Certifying the spin gap of the cation of 2,6-naphthoquinodimethane in the Pariser–Parr–Pople model

The neutral parent is C₁₂H₁₀, with the SMILES C=C1C=CC2=CC(=C)C=CC2=C1. Its 12 carbons, numbered in that order, have one π orbital each, and the 13 bonds are 1–2–…–8, 9–10–11–12, 2–12, 5–11 and 7–9. The Hamiltonian is H = −t Σ hᵢⱼ + U Σ nᵢ↑nᵢ↓ + Σ Vᵢⱼ(nᵢ − 1)(nⱼ − 1), where hᵢⱼ = Σσ (c†ᵢσ cⱼσ + h.c.) hops along a bond. Here t = 2.4 eV and U = 8 eV. The geometry is idealized as flat, with bonds of 1.4 Å, regular rings and radial bonds from the rings. The last sum has each pair of atoms once. At r Å apart, Vᵢⱼ is the screened form U/(2√(1 + 0.6117r²)) rounded to 0.01 eV, which at the shortest distances gives 2.70 eV at 1.40 Å, 1.87 eV at 2.42 Å and 1.66 eV at 2.80 Å.

For 11 π electrons in this finite lattice model, E(S) is the lowest energy with total spin S. Which spin lies lowest, and by how much?

Bounds are rounded outwards (lower ones down, upper ones up). Gaps and percentages come from the rounded numbers.

The Hückel levels are ±5.659, ±4.446, ±3.189, ±3.146, ±1.679 and ±0.451 eV, so 11 free electrons leave an open shell, with one in the orbital at −0.451 eV. Atom by atom, the frontier orbital is (0.54, 0.10, −0.19, −0.14, 0.16, 0.33, −0.10, −0.54, 0.19, 0.14, −0.16, −0.33) at −0.451 eV. The table has the first four of the six possible spins.

S | multiplets | free electrons | E(S) ≤ (Lanczos vector)
1/2 | 339,768 | −36.69 | −25.824
3/2 | 283,140 | −34.56 | −24.663
5/2 | 94,380 | −29.73 | −21.392
7/2 | 13,728 | −23.40 | −17.022

The trial states suggest Δ = E(3/2) − E(1/2) ≈ 1.161 eV, but a positive lower bound on Δ needs a lower bound on E(3/2) above −25.824 eV. We minimize ⟨H⟩ over moments for which ⟨A†B⟩ is a positive semidefinite matrix, and verify the dual solution in interval arithmetic. The sector enters as ⟨A†Z⟩ = 0 for Z = Σnᵢ − 11 and the total Sᶻ − S and S⁺, which annihilate a multiplet's top state. Moments are averaged over the symmetry (1↔8, 2↔7, 3↔9, 4↔10, 5↔11, 6↔12). Rung 0 draws A and B from 1, cᵢσ, nᵢ, nᵢ↑nᵢ↓, cᵢ↑cᵢ↓ and the spins Sᵢ, and each later rung adds a family, all together with adjoints, spin-rotated images and i ↔ j.

rung | added | moments | seconds | E(1/2) ≥ | E(3/2) ≥ | Δ ≥ | Δ ≤
0 | – | 468 and 468 | 0.7 | −37.215 | −35.168 | −9.344 | 12.552
1 | nᵢ↓cᵢ↑ on the 12 atoms | 672 and 672 | 0.9 | −28.994 | −27.619 | −1.795 | 4.331
2 | c†ᵢσ cⱼσ′ and cᵢσ cⱼσ′ on the 13 bonds | 1964 and 1964 | 17 | −27.895 | −26.452 | −0.628 | 3.232
3 | Sᶻᵢcⱼ↑ + S⁻ᵢcⱼ↓ on the 13 bonds | 2736 and 2736 | 34 | −27.082 | −25.861 | −0.037 | 2.419
4 | nᵢcⱼ↑ on the 13 bonds | 4024 and 4024 | 88 | −26.900 | −25.634 | 0.190 | 2.237

Rung 4 is the first to prove Δ > 0, and the last bracket is 176% as wide as the expected gap. For the other spins, rung 1 without the condition on S⁺ gives E(S) ≥ −24.456 eV for all S ≥ 5/2. So the ground state is a doublet, and these bounds put every other spin at least 0.190 eV higher. The differences of each rung's two lower bounds, 1.375, 1.443, 1.221 and 1.266 eV from rung 1 on, are only estimates. At rung 2, a rotation-invariant mixture with only ⟨S²⟩ ≥ 15/4 has 845 moments and gives E(3/2) ≥ −28.041 eV, a loss of 1.589 eV. Keeping Sᶻ = 3/2 but dropping the condition on S⁺ gives −26.472 eV, a loss of 0.020 eV.

Some uncertified moments at rung 4, beside the symmetry-averaged trial states', are:

moment | S = 1/2, optimum | S = 1/2, trial | S = 3/2, optimum | S = 3/2, trial
⟨Sᶻ₁⟩ | 0.162 | 0.205 | 0.350 | 0.373
⟨Sᶻ₂⟩ | −0.015 | −0.037 | −0.015 | −0.051
⟨Sᶻ₃⟩ | 0.027 | 0.026 | 0.116 | 0.133
⟨Sᶻ₄⟩ | 0.012 | −0.009 | 0.096 | 0.084
⟨Sᶻ₅⟩ | 0.005 | −0.0002 | 0.028 | 0.004
⟨Sᶻ₆⟩ | 0.058 | 0.064 | 0.176 | 0.207
⟨h₁₂⟩ | 1.203 | 1.248 | 0.970 | 0.979
⟨h₂₃⟩ | 0.941 | 0.872 | 1.069 | 1.087
⟨h₂,₁₂⟩ | 0.985 | 0.978 | 1.025 | 1.047
⟨h₃₄⟩ | 1.362 | 1.460 | 1.103 | 1.082
⟨h₄₅⟩ | 0.981 | 0.903 | 1.085 | 1.155
⟨h₅₆⟩ | 1.156 | 1.228 | 0.990 | 0.946
⟨h₅,₁₁⟩ | 0.903 | 0.897 | 0.919 | 0.939
electrons per orbital at −3.146 | 1.863 | 1.877 | 1.811 | 1.903
electrons per orbital at −1.679 | 1.725 | 1.866 | 1.156 | 1.010
electrons per orbital at −0.451 | 1.007 | 0.976 | 0.996 | 0.998
electrons per orbital at 0.451 | 0.306 | 0.155 | 0.899 | 1.001
electrons per orbital at 1.679 | 0.108 | 0.107 | 0.183 | 0.075

For the plain Hubbard model on the same graph, in units of t, the first rungs give these lower bounds on Δ.

model | E(1/2) ≤ | E(3/2) ≤ | difference | rung 1 | rung 2
Hubbard, U = 1t | −12.994 | −12.334 | 0.660 | 0.478 | 0.487
Hubbard, U = 2t | −11.109 | −10.610 | 0.499 | −0.061 | 0.010
Hubbard, U = 4t | −8.433 | −8.110 | 0.323 | −0.949 | −0.739